NH₃⁹⁺ as a chain of two pairs: a lower bound from the local energy, built term by term

An electron moves around these fixed nuclei, with positions (x, y, z) in bohr:
  1: charge 7 at (0, 0, −0.004)
  2: charge 1 at (0, 0, 0.176)
  3: charge 1 at (0, 0, 0.446)
  4: charge 1 at (0, 0, 0.626)
E is the ground-state energy. In atomic units, without the constant repulsion between the nuclei, H = −∇²/2 + V, where V is the sum over the nuclei of −(charge)/(distance from the nucleus). Write Δ for ∇².
A variational calculation with many Gaussians gives E ≈ −33.165 (computed). The task is to prove a lower bound without a basis set.

Terms that are alike share a coefficient, and are written as sums:
  Σ is over all the nuclei
  Σ_A is over nucleus 1
  Σ_B is over nucleus 2
  Σ_C is over nucleus 3
  Σ_D is over nucleus 4
  Σ_K is over the pair (1, 2), 0.18 apart
  Σ_L is over the pair (3, 4), 0.18 apart
  Σ_M is over the pair (2, 3), 0.27 apart
Inside a sum, a is the electron's distance from the first nucleus and b from the second. So |∇a| = 1 and Δa = 2/a, and c = ∇a·∇b is the cosine of the angle between the directions to the two nuclei. Also r² = x² + y² + z².

The local energy of φ = exp(−S) is
  W = Hφ/φ = V + ΔS/2 − |∇S|²/2.
For any state ψ, integration by parts gives ⟨ψ|H − W|ψ⟩ = ∫|∇ψ − ψ∇φ/φ|²/2 ≥ 0, so E ≥ inf W (Barta's inequality). Here S must be finite inside the region. It may have cusps, but no kink across a surface, which would add a delta function to W. W is concave in the coefficients of S, so optimizing them is a convex problem with one constraint for each configuration, and only a few constraints are active. Adding a multiple of f to S changes W at the rate Δf/2 − ∇S·∇f. It can raise the best bound by at most its coefficient times the sum of these rates, weighted by the active constraints' Lagrange multipliers. Limits are for ε → 0⁺. Where W diverges, the constraint is that its leading coefficient is not negative, and the rates are those of that coefficient. The rates use the printed coefficients. Multipliers and optimized values are only computed. The multipliers add up to 1, apart from those where W diverges, and negligible ones are left out. “Proved” means that W ≥ the bound was verified for all configurations by interval arithmetic on boxes, with 1/r as a coordinate far away, and with each pole bounded through its coefficient. Proved bounds are rounded down, and the gaps and their percentages come from the bounds and E as printed.

Start with S = α Σ_A(a) + β Σ_B(a) + γ Σ_C(a) + δ Σ_D(a), a product of orbitals on all the nuclei. W's poles at the nuclei must not be negative, so α ≥ 7, β ≥ 1, γ ≥ 1 and δ ≥ 1. But far away all the ∇a are parallel, so |∇S|² tends to at least 100, and the best bound is only −50. S needs each cusp only near its own nucleus.

Each new term comes from a scan of simple ones, with additive constants sized from the variational calculation. Every candidate in turn is added, with all the coefficients roughly optimized, and one is picked by how close its bound comes to the computed E, with a penalty for a long formula. The other candidates shown are sampled afterwards, favouring those that gain, but leaving out any that beat it or nearly tie. Pairs of the candidates shown are tried too, though some may be skipped. A pair is kept only if it looks clearly better than those tried that include the term picked and have no tiny coefficient. The search also tries dropping a term that it added earlier, or changing any additive constant in it. These tries are reported only when they are adopted.

Round 1. About 300 candidates are tried for a term ηf, including these:
  f = ln(0.03 Σ_A(exp(−6a)) + Σ_B(exp(−6a)) + Σ_C(exp(−6a)) + Σ_D(exp(−6a))).
  f = ln(5 Σ_A(exp(−6a)) + Σ_B(exp(−6a)) + Σ_C(exp(−6a)) + Σ_D(exp(−6a))).
  f = ln(Σ(1/(1 + a)²)), for which, with m for the sum, ∇m = Σ((−2/(1 + a)³)∇a), Δm = Σ(6/(1 + a)⁴ − 4/(a(1 + a)³)) and Δf = Δm/m − |∇m|²/m².
  f = Σ_D(a²/(0.5 + a)), Δf = Σ_D(6/(0.5 + a) − 6a/(0.5 + a)² + 2a²/(0.5 + a)³).
With all the coefficients optimized again:
  f | best η | bound
  ln(0.03 Σ_A(exp(−6a)) + Σ_B(exp(−6a)) + Σ_C(exp(−6a)) + Σ_D(exp(−6a))) | −0.55 | −37.5
  ln(5 Σ_A(exp(−6a)) + Σ_B(exp(−6a)) + Σ_C(exp(−6a)) + Σ_D(exp(−6a))) | −0.43 | −33.7
  ln(Σ(1/(1 + a)²)) | −2.3 | −35.1
  Σ_D(a²/(0.5 + a)) | no gain (meaning under about 1% of what is left to gain)
Keep ln(5 Σ_A(exp(−6a)) + Σ_B(exp(−6a)) + Σ_C(exp(−6a)) + Σ_D(exp(−6a))), so that S = α Σ_A(a) + β Σ_B(a) + γ Σ_C(a) + δ Σ_D(a) + η ln(5 Σ_A(exp(−6a)) + Σ_B(exp(−6a)) + Σ_C(exp(−6a)) + Σ_D(exp(−6a))).
With η = −0.43, δ = −0.4, γ = 0.67, β = 0.13 and α = 4.71, E ≥ −33.75 is proved, which leaves a gap of 0.59 to the computed E.
At the optimum, the active constraints are:
  (1) (0.166, 0, 0.095), 0.18 from nucleus 2: multiplier 0.706
  (2) (0, 0, −0.086), 0.082 from nucleus 1: multiplier 0.29
  (3) (0, 0, 0.183), 0.0070 from nucleus 2: multiplier 0.004

Round 2. About 270 candidates are tried for a term ζf, including these:
  f = ln(Σ_A(exp(−8a)) + Σ_B(exp(−8a)) + Σ_C(exp(−8a)) + 0.1 Σ_D(exp(−8a))).
  f = Σ_K(ab/(0.5 + a + b)), Δf = Σ_K(2a/(b(0.5 + a + b)) + 2b/(a(0.5 + a + b)) + 2c/(0.5 + a + b) − 2a(2 + c)/(0.5 + a + b)² − 2b(2 + c)/(0.5 + a + b)² + 4ab(1 + c)/(0.5 + a + b)³).
  f = Σ_C(ln(0.2 + a)), Δf = Σ_C(2/(a(0.2 + a)) − 1/(0.2 + a)²).
  f = z/√(0.01 + r²), Δf = 3r²z/((0.01 + r²)²√(0.01 + r²)) − 5z/((0.01 + r²)√(0.01 + r²)).
  f = ln(Σ_A(exp(−8a)) + Σ_B(exp(−8a)) + Σ_C(exp(−8a)) + 0.03 Σ_D(exp(−8a))).
  f = Σ_M(1/(a² + b²)), Δf = Σ_M(−12/(a² + b²)² + 8a²/(a² + b²)³ + 8b²/(a² + b²)³ + 16abc/(a² + b²)³).
With all the coefficients optimized again:
  f | rates at (1), (2), (3) | weighted sum | best ζ | bound
  ln(Σ_A(exp(−8a)) + Σ_B(exp(−8a)) + Σ_C(exp(−8a)) + 0.1 Σ_D(exp(−8a))) | 11, −22, −790 | −1.8 | −0.041 | −33.68
  Σ_K(ab/(0.5 + a + b)) | −0.13, 1.4, 37 | 0.46 | 0.89 | −33.45
  Σ_C(ln(0.2 + a)) | 2.5, −8.9, 20 | −0.74 | −0.34 | −33.56
  z/√(0.01 + r²) | −13, 100, −34 | 20 | 0.023 | −33.48
  ln(Σ_A(exp(−8a)) + Σ_B(exp(−8a)) + Σ_C(exp(−8a)) + 0.03 Σ_D(exp(−8a))) | 11, −22, −790 | −1.8 | −0.040 | −33.68
  Σ_M(1/(a² + b²)) | 67, 110, −1200 | 74 | 0.00092 | −33.67
Keep Σ_K(ab/(0.5 + a + b)), so that S = α Σ_A(a) + β Σ_B(a) + γ Σ_C(a) + δ Σ_D(a) + η ln(5 Σ_A(exp(−6a)) + Σ_B(exp(−6a)) + Σ_C(exp(−6a)) + Σ_D(exp(−6a))) + ζ Σ_K(ab/(0.5 + a + b)).
With ζ = 0.9, η = −0.32, δ = 0.08, γ = 0.1, β = 0.21 and α = 5.08, E ≥ −33.46 is proved, which leaves a gap of 0.30.
At the optimum, the active constraints are:
  (1) (0.21, 0, 0.2), 0.21 from nucleus 2: multiplier 0.424
  (2) (0, 0, −0.11), 0.11 from nucleus 1: multiplier 0.42
  (3) (0, 0, 0.08), 0.084 from nucleus 1: multiplier 0.15
  (4) (0, 0, 0.26), 0.084 from nucleus 2: multiplier 0.006

Round 3. About 260 candidates are tried for a term κf, including these:
  f = Σ_A(1/(0.1 + a²)), Δf = Σ_A(8a²/(0.1 + a²)³ − 6/(0.1 + a²)²).
  f = z/√(0.03 + r²), Δf = 3r²z/((0.03 + r²)²√(0.03 + r²)) − 5z/((0.03 + r²)√(0.03 + r²)).
  f = ln(Σ_A(exp(−6a)) + 10 Σ_B(exp(−6a)) + Σ_C(exp(−6a)) + Σ_D(exp(−6a))).
  f = Σ_L(ln(0.01 + ab)), Δf = Σ_L(2a/(b(0.01 + ab)) + 2b/(a(0.01 + ab)) + 2c/(0.01 + ab) − a²/(0.01 + ab)² − b²/(0.01 + ab)² − 2abc/(0.01 + ab)²).
  f = ln(Σ_A(exp(−4a)) + Σ_B(exp(−4a)) + Σ_C(exp(−4a)) + 10 Σ_D(exp(−4a))).
One more from the sample is left out, because its weighted sum of rates is unreliable.
With all the coefficients optimized again:
  f | rates at (1), (2), (3), (4) | weighted sum | best κ | bound
  Σ_A(1/(0.1 + a²)) | 86, −78, −150, 73 | −18 | −0.0032 | −33.398
  z/√(0.03 + r²) | −9.1, 53, −51, −19 | 11 | 0.021 | −33.291
  ln(Σ_A(exp(−6a)) + 10 Σ_B(exp(−6a)) + Σ_C(exp(−6a)) + Σ_D(exp(−6a))) | 9.1, 18, −85, −29 | −1.5 | −0.057 | −33.399
  Σ_L(ln(0.01 + ab)) | 8.33, −21.2, 31.2, 65.7 | −0.30 | no gain
  ln(Σ_A(exp(−4a)) + Σ_B(exp(−4a)) + Σ_C(exp(−4a)) + 10 Σ_D(exp(−4a))) | −3.29, 10.5, −31.8, −24.7 | −1.9 | −0.043 | −33.378
Keep z/√(0.03 + r²), so that S = α Σ_A(a) + β Σ_B(a) + γ Σ_C(a) + δ Σ_D(a) + η ln(5 Σ_A(exp(−6a)) + Σ_B(exp(−6a)) + Σ_C(exp(−6a)) + Σ_D(exp(−6a))) + ζ Σ_K(ab/(0.5 + a + b)) + κz/√(0.03 + r²).
With κ = 0.02, ζ = 0.73, η = −0.291, δ = 0.1, γ = 0.191, β = 0.247 and α = 5.226, E ≥ −33.293 is proved, which leaves a gap of 0.13.
At the optimum, the active constraints with the largest multipliers are:
  (1) (0.094, 0, 0.049), 0.11 from nucleus 1: multiplier 0.398
  (2) (0.29, 0, 0.16), 0.29 from nucleus 2: multiplier 0.25
  (3) (0, 0, −0.22), 0.22 from nucleus 1: multiplier 0.24
  (4) (0, 0, −0.05), 0.046 from nucleus 1: multiplier 0.07

Round 4. About 260 candidates are tried for a term νf, including these:
  f = ln(1.5 Σ_A(exp(−15a)) + Σ_B(exp(−15a)) + Σ_C(exp(−15a)) + Σ_D(exp(−15a))).
  f = z/√(0.01 + r²).
  f = ln(Σ_A(exp(−15a)) + Σ_B(exp(−15a)) + Σ_C(exp(−15a)) + 10 Σ_D(exp(−15a))).
  f = z/√(0.1 + r²), Δf = 3r²z/((0.1 + r²)²√(0.1 + r²)) − 5z/((0.1 + r²)√(0.1 + r²)).
  f = Σ_D(√(0.03 + a²)), Δf = Σ_D(3/√(0.03 + a²) − a²/((0.03 + a²)√(0.03 + a²))).
With all the coefficients optimized again:
  f | best ν | bound
  ln(1.5 Σ_A(exp(−15a)) + Σ_B(exp(−15a)) + Σ_C(exp(−15a)) + Σ_D(exp(−15a))) | 0.0048 | −33.278
  z/√(0.01 + r²) | no gain
  ln(Σ_A(exp(−15a)) + Σ_B(exp(−15a)) + Σ_C(exp(−15a)) + 10 Σ_D(exp(−15a))) | 0.0065 | −33.258
  z/√(0.1 + r²) | 0.014 | −33.285
  Σ_D(√(0.03 + a²)) | no gain
Keep ln(Σ_A(exp(−15a)) + Σ_B(exp(−15a)) + Σ_C(exp(−15a)) + 10 Σ_D(exp(−15a))), so that S = α Σ_A(a) + β Σ_B(a) + γ Σ_C(a) + δ Σ_D(a) + η ln(5 Σ_A(exp(−6a)) + Σ_B(exp(−6a)) + Σ_C(exp(−6a)) + Σ_D(exp(−6a))) + ζ Σ_K(ab/(0.5 + a + b)) + κz/√(0.03 + r²) + ν ln(Σ_A(exp(−15a)) + Σ_B(exp(−15a)) + Σ_C(exp(−15a)) + 10 Σ_D(exp(−15a))).
With ν = 0.007, κ = 0.02, ζ = 0.88, η = −0.319, δ = 0.17, γ = 0.085, β = 0.261 and α = 5.122, E ≥ −33.262 is proved, which leaves a gap of 0.097.

So far, S = 5.122 Σ_A(a) + 0.261 Σ_B(a) + 0.085 Σ_C(a) + 0.17 Σ_D(a) − 0.319 ln(5 Σ_A(exp(−6a)) + Σ_B(exp(−6a)) + Σ_C(exp(−6a)) + Σ_D(exp(−6a))) + 0.88 Σ_K(ab/(0.5 + a + b)) + 0.02z/√(0.03 + r²) + 0.007 ln(Σ_A(exp(−15a)) + Σ_B(exp(−15a)) + Σ_C(exp(−15a)) + 10 Σ_D(exp(−15a)))
gives E ≥ −33.262. The gap is 0.29% of the binding energy, −E.

The search went further. Those steps are left out, as each gained little or was not proved, but they did lead to a better bound. The best one proved is E ≥ −33.249, which leaves a gap of 0.084, and comes from
  S = 5.118 Σ_A(a) + 0.261 Σ_B(a) + 0.067 Σ_C(a) + 0.19 Σ_D(a) − 0.322 ln(5 Σ_A(exp(−6a)) + Σ_B(exp(−6a)) + Σ_C(exp(−6a)) + Σ_D(exp(−6a))) + 0.9 Σ_K(ab/(0.5 + a + b)) + 0.02z/√(0.03 + r²) + 0.008 ln(Σ_A(exp(−15a)) + Σ_B(exp(−15a)) + Σ_C(exp(−15a)) + 10 Σ_D(exp(−15a))) − 0.003z²/(0.1 + r²).